Handy–Bessis bounds for a superconducting island with Josephson energy −5 cos φ + 3 cos 2φ + 25 cos 3φ

A superconducting island has H = 4n² + V in units of its charging energy e²/2C, with V = −5 cos φ + 3 cos 2φ + 25 cos 3φ. The phase φ has period 2π, and n = −i d/dφ counts Cooper pairs, with no cut-off. V has local minima of −29.0 at φ ≈ ±1.05; a local minimum of −17.0 at φ = π; a local maximum of 23.0 at φ = 0; local maxima of 26.2 at φ ≈ ±2.14. Bound the lowest level, E₀.

Bounds, including derived ones, are rounded outwards (lower ones down, upper ones up). Widths come from the printed numbers.

The lowest state has no node, so cₜ = ∫ψ cos tφ dφ are the moments of a positive measure. For a test function h, (H − E)h = R with
  R = −4h″ + (−5 cos φ + 3 cos 2φ + 25 cos 3φ − E)h.
At E = E₀, ∫Rψ dφ = 0. Taking h = cos tφ gives
  12.5cₜ₊₃ + 1.5cₜ₊₂ − 2.5cₜ₊₁ + [4t² − E]cₜ − 2.5cₜ₋₁ + 1.5cₜ₋₂ + 12.5cₜ₋₃ = 0
With c₀ = 1, in terms of E, c₁ and c₂,
  c₃ = 0.04E + 0.2c₁ − 0.12c₂
  c₄ = (125 − 3E − 290c₁ + 50Ec₁ − 491c₂)/625
  c₅ = (−2250 + 134E − 11005c₁ − 150Ec₁ − 18902c₂ + 1250Ec₂)/15625
  c₆ = (−368250 − 45777E + 1250E² − 275110c₁ + 12950Ec₁ + 208456c₂ − 7500Ec₂)/390625
  c₇ = (−9176500 + 628456E − 7500E² + 13274705c₁ − 4420100Ec₁ + 62500E²c₁ + 34885632c₂ − 435000Ec₂)/9765625

Their Toeplitz matrix must be positive. Where that fails, some h has R > 0, which the integral above forbids at E₀. At E = −11.3,
  h = 880 + 400 cos φ − 270 cos 2φ − 500 cos 3φ − 80 cos 4φ + 30 cos 5φ + 50 cos 6φ + cos 7φ
  h″ = −400 cos φ + 1080 cos 2φ + 4500 cos 3φ + 1280 cos 4φ − 750 cos 5φ − 1800 cos 6φ − 49 cos 7φ
  R = 2289 − 2130 cos φ + 774 cos 2φ + 495 cos 3φ − 166.5 cos 4φ − 709.5 cos 5φ + 1317.5 cos 6φ − 872.7 cos 7φ + 447.5 cos 8φ + 626.5 cos 9φ + 12.5 cos 10φ
R is positive, with minimum 89 at φ ≈ ±1.06. As h > 0 too, the local energy E + R/h exceeds E, and E₀ > −11.3 (Barta).
At E = −9.4,
  h = −335 − 580 cos φ + 340 cos 2φ + 240 cos 3φ + 90 cos 4φ − 30 cos 5φ − 30 cos 6φ − cos 7φ
  h″ = 580 cos φ − 1360 cos 2φ − 2160 cos 3φ − 1440 cos 4φ + 750 cos 5φ + 1080 cos 6φ + 49 cos 7φ
  R = 1811 − 2082 cos φ + 991 cos 2φ + 156 cos 3φ − 716.5 cos 4φ + 1176.5 cos 5φ − 1389.5 cos 6φ + 949.6 cos 7φ − 417.5 cos 8φ − 376.5 cos 9φ − 12.5 cos 10φ
R is positive, with minimum 24 at φ ≈ ±0.719. Here h changes sign at φ ≈ ±2.15. Kept only where h < 0, so that hR < 0, the test function is a trial state of energy below E, so E₀ < −9.4.
The table has the best bounds found as more moments are used, each with an exactly checked h. Diagonalization guides the search for E. The interval's width is relative to the first excitation energy, E₁ − E₀ ≈ 0.982.

moments up to | largest parity block | E₀ | width | seconds
harmonic 4 | 3 | [−27.99, 24.69] | 54 | 0.02
harmonic 6 | 4 | [−16.24, 2.31] | 19 | 0.02
harmonic 8 | 5 | [−14.33, −5.64] | 8.8 | 0.02
harmonic 10 | 6 | [−11.07, −9.69] | 1.4 | 0.03
harmonic 12 | 7 | [−10.458, −10.380] | 0.079 | 0.03
harmonic 14 | 8 | [−10.432, −10.407] | 0.025 | 0.04
harmonic 16 | 9 | [−10.4202, −10.4187] | 0.0015 | 0.05
harmonic 20 | 11 | [−10.4194373, −10.4194303] | 7.1×10⁻⁶ | 0.07
harmonic 24 | 13 | [−10.419433782, −10.419433777] | 5.1×10⁻⁹ | 0.1

E₀ is concave in the coefficient of cos 2φ in V, with slope ⟨cos 2φ⟩. The same method gives E₀ ≥ −10.31653927 at 2.7 and E₀ ≥ −10.52396785 at 3.3. The chords to E₀ ≤ −10.419433777 at 3 put ⟨cos 2φ⟩ in [−0.3485, −0.3429], and diagonalization gives −0.3457.

Let E* be the lowest level for V = −5 cos φ + 1.5 cos 2φ + 25 cos 3φ. With test functions h,
  R = −4h″ + (−5 cos φ + 1.5 cos 2φ + 25 cos 3φ − E)h
  12.5cₜ₊₃ + 0.75cₜ₊₂ − 2.5cₜ₊₁ + [4t² − E]cₜ − 2.5cₜ₋₁ + 0.75cₜ₋₂ + 12.5cₜ₋₃ = 0
  c₃ = 0.04E + 0.2c₁ − 0.06c₂
  c₄ = (500 − 6E − 980c₁ + 200Ec₁ − 1991c₂)/2500
  c₅ = (−9000 + 1018E − 92060c₁ − 600Ec₁ − 155527c₂ + 10000Ec₂)/125000
At E = −10.8,
  h = 710 + 350 cos φ − 200 cos 2φ − 400 cos 3φ − 70 cos 4φ + 20 cos 5φ + 40 cos 6φ + cos 7φ
  h″ = −350 cos φ + 800 cos 2φ + 3600 cos 3φ + 1120 cos 4φ − 500 cos 5φ − 1440 cos 6φ − 49 cos 7φ
  R = 1643 − 1282.5 cos φ + 402.5 cos 2φ + 482.5 cos 3φ − 18.5 cos 4φ − 508.25 cos 5φ + 1087 cos 6φ − 753.2 cos 7φ + 277.5 cos 8φ + 500.75 cos 9φ + 12.5 cos 10φ
R is positive, with minimum 130 at φ ≈ ±1.03. Also h > 0, so E* > −10.8.
At E = −9,
  h = −131 − 200 cos φ + 110 cos 2φ + 90 cos 3φ + 33 cos 4φ − 10 cos 5φ − 10 cos 6φ − cos 7φ
  h″ = 200 cos φ − 440 cos 2φ − 810 cos 3φ − 528 cos 4φ + 250 cos 5φ + 360 cos 6φ + 49 cos 7φ
  R = 528.5 − 515 cos φ + 228.25 cos 2φ + 135 cos 3φ − 228.5 cos 4φ + 294.25 cos 5φ − 352.75 cos 6φ + 225 cos 7φ − 130 cos 8φ − 125.75 cos 9φ − 12.5 cos 10φ
R is positive, with minimum 7.8 at φ ≈ ±1.35. Here h changes sign at φ ≈ ±2.18, so E* < −9.
Moments up to harmonic 24 put E* in [−9.921802389, −9.921802383], and E* − E₀ in [0.497631388, 0.497631399].